The lowest [3,1]D° level of four electrons on a many-valley donor of charge 10, by projecting the repulsion

In an isotropic effective-mass model, four electrons with spin and valley labels are bound to a fixed charge Z = 10. In the continuum and in effective hartree, H = Σᵢ(pᵢ²/2 − 10/rᵢ) + Σᵢ<ⱼ 1/rᵢⱼ. The sector [3,1]D° has an orbital function of Young symmetry [3,1] (three electrons can share an orbital, but not four), L = 2 and odd parity, with multiplets at E₁ ≤ E₂ ≤ …. Enclose E₁.

Bounds and ranges are rounded outwards (lower ends down, upper ends up), with the blocks' levels rounded down. The shares kept and each step's gap come from the printed numbers.

Without repulsion the orbitals lie at −50/n², and [3,1]D° begins with 1s²2p3d (two levels) at −118.056. So E₁ ≥ −118.056. As Z → ∞ the lowest level becomes 1s²2p3d. The hydrogenic Slater integrals of 1s²2p3d, in units of Z, are F⁰ = 5/8 for 1s²; F⁰ = 59/243, G¹ = 112/2187 for 1s2p; F⁰ = 1819/16384, G² = 81/65536 for 1s3d; F⁰ = 207677/1953125, F² = 14502/390625, G¹ = 0.03737, G³ = 0.02180 for 2p3d.

For a projector P on pair functions, Cauchy–Schwarz gives 1/r₁₂ ≥ P(P r₁₂ P)⁻¹P (Bazley). With a single function this replaces ⟨1/r₁₂⟩ by 1/⟨r₁₂⟩. At Z = 10 the six pairs of 1s²2p3d [3,1]D° are:
pair | number | ⟨1/r₁₂⟩ | ⟨r₁₂⟩ | share kept
1s² [2]S | 1 | F⁰ = 6.250 | 0.2188 | 73%
1s2p [1,1]P° | 1.4850 | F⁰ − G¹/3 = 2.257 | 0.5381 | 82%
1s2p [2]P° | 0.5150 | F⁰ + G¹/3 = 2.599 | 0.5108 | 75%
1s3d [1,1]D | 0.2721 | F⁰ − G²/5 = 1.108 | 1.061 | 85%
1s3d [2]D | 1.7279 | F⁰ + G²/5 = 1.113 | 1.061 | 85%
2p3d [1,1]D° | 0.2429 | F⁰ − F²/5 + G¹/5 − 3G³/35 = 1.045 | 1.131 | 85%
2p3d [2]D° | 0.7571 | F⁰ − F²/5 − G¹/5 + 3G³/35 = 0.9330 | 1.215 | 88%
Summed over pairs, that keeps 11.1 of a repulsion of 14.1.

Let P cover all pairs from 1s, 2p, 3d, so that an electron outside this set feels no repulsion. Lower all omitted orbitals of each l to the first of them, written for instance ≥4d (Fox). This comparison Hamiltonian splits into blocks. The inner block, with all four in the set, has 17 states, starting at −106.967. The others have infinitely degenerate levels. Here are the lowest few, one for each symmetry of the core, which is named by its largest component:
1s²2p [2,1]P° + ≥4d: −104.138 − 50/16 ≥ −107.263
1s²2p [3]P° + ≥4d: −103.987 − 50/16 ≥ −107.112
1s²3d [2,1]D + ≥3p: −99.082 − 50/9 ≥ −104.638
1s²3d [3]D + ≥3p: −99.079 − 50/9 ≥ −104.635
The first undercuts −106.967, so E₁ ≥ −107.263.

Next we add hydrogenic shells or compact orbitals r^(l+j) exp(−20r), j = 0, 1, …, whose one-electron levels are also replaced by lower bounds. Compact (1,1) means one s and one p in all. At each step E₁ lies above the lesser of the two block columns, and below full CI in the same orbitals, all verified in interval arithmetic. Gaps are relative to 13.198, the best CI energy's rise above −118.056, and times leave out the integrals and the other moves.
step | added | states | inner block's lowest level | lowest other block | CI | gap | seconds | other moves tried, and their gaps
1 | 1s, 2p, 3d | 17 | −106.967 | [2,1]P° + ≥4d at −107.263 | −103.933 | 25% | 0.1 | –
2 | compact (1,1) | 88 | −105.844 | [2,1]P° + ≥4d at −106.135 | −104.023 | 16% | 0.04 | 4d: 20%
3 | 4d | 268 | −105.865 | [2,1]P° + ≥5d at −105.005 | −104.406 | 11% | 0.09 | compact (2,2,1): 12%
4 | compact (2,2,1) | 1350 | −105.473 | [2,1]P° + ≥5d at −104.609 | −104.536 | 7.1% | 0.3 | 3p, 5d: 8.1%
5 | 3p, 5d | 3736 | −105.372 | [2,1]P° + ≥6d at −103.898 | −104.777 | 4.5% | 12 | compact (3,3,2,1): 5.0%; 4f: 7.0%
6 | compact (3,3,2,1) | 13598 | −105.209 | [2,1]P° + ≥6d at −103.736 | −104.828 | 2.9% | 5.6 | 4p, 6d: 4.1%; 4f: 4.4%
7 | compact (5,4,3,2) | 39048 | −105.124 | [2,1]P° + ≥6d at −103.656 | −104.858 | 2.0% | 37 | 4p, 6d: 2.6%; 4f: 2.8%
Step 3 moves the limiting block's ≥4d to ≥5d, worth 50(1/16 − 1/25) = 1.13, and the bound, now set by the inner block, gains 0.270. Thus −105.124 ≤ E₁ ≤ −104.858, from step 7.

These diagnostics are uncertified, and use unrounded values. The last CI state's repulsion of 12.2 comes mainly from the pair symmetries below. The fourth column is the share that the projection misses in each step's own CI state. The last is how far the lowest inner level, whichever state that then is, falls if this symmetry's repulsion is dropped.
symmetry | pairs | repulsion | missed at steps 1–7 | fall
[2]S | 1.00 | 5.92 | 27%, 6.5%, 6.5%, 3.2%, 3.2%, 2.3%, 1.8% | 5.97
[1,1]P° | 1.48 | 2.84 | 18%, 11%, 11%, 5.4%, 2.8%, 1.1%, 0.46% | 2.99
[2]D | 1.72 | 1.38 | 15%, 15%, 3.0%, 2.6%, 2.3%, 1.7%, 1.2% | 1.79
[2]P° | 0.52 | 1.10 | 24%, 15%, 14%, 6.6%, 4.1%, 1.9%, 1.2% | 4.21
[2]D° | 0.76 | 0.527 | 12%, 12%, 4.3%, 4.0%, 2.9%, 2.8%, 2.7% | 0.671
[1,1]D | 0.28 | 0.230 | 15%, 15%, 3.5%, 3.1%, 2.7%, 2.0%, 1.4% | 1.13
In all 0.18 is missed, 61% of it in [2]S pairs, against a last gap of 0.266. Traces aside, the CI state (in brackets, the inner block's) has 2.000 (2.000) s, 1.000 (1.000) p and 1.000 (1.000) d electrons, and in unscreened orbitals it includes 78% (82%) 1s²2p3d, 16% (12%) 1s²2p4d, 4.0% (3.3%) 1s²3p3d and 0.64% (0.36%) 1s²3p4d.

A core with L = 0 and even parity can't couple with a free electron to D°. The [3,1]D° continuum starts at the lowest [2,1]P° level of three electrons, which a separate calculation puts in [−102.11, −102.10]. So E₁ is bound by 2.74 to 3.03. With the inner block's next level in place of its lowest, the lower bound on E₂ first clears −104.858 at step 7, with −104.839, which proves E₂ − E₁ ≥ 0.019.

Beyond first order, Δ = E₁ + (85/72)Z² − 1.41247Z lies in [−1.194, −0.927]. Projection and CI at other charges give:
Z = 6 (1s, 2p–3p, 3d–5d + 14 compact): E₁ in [−35.108, −34.994], Δ in [−1.083, −0.968]
Z = 18 (1s, 2p–3p, 3d–4d, 4f + 14 compact): E₁ in [−358.541, −357.927], Δ in [−1.466, −0.851]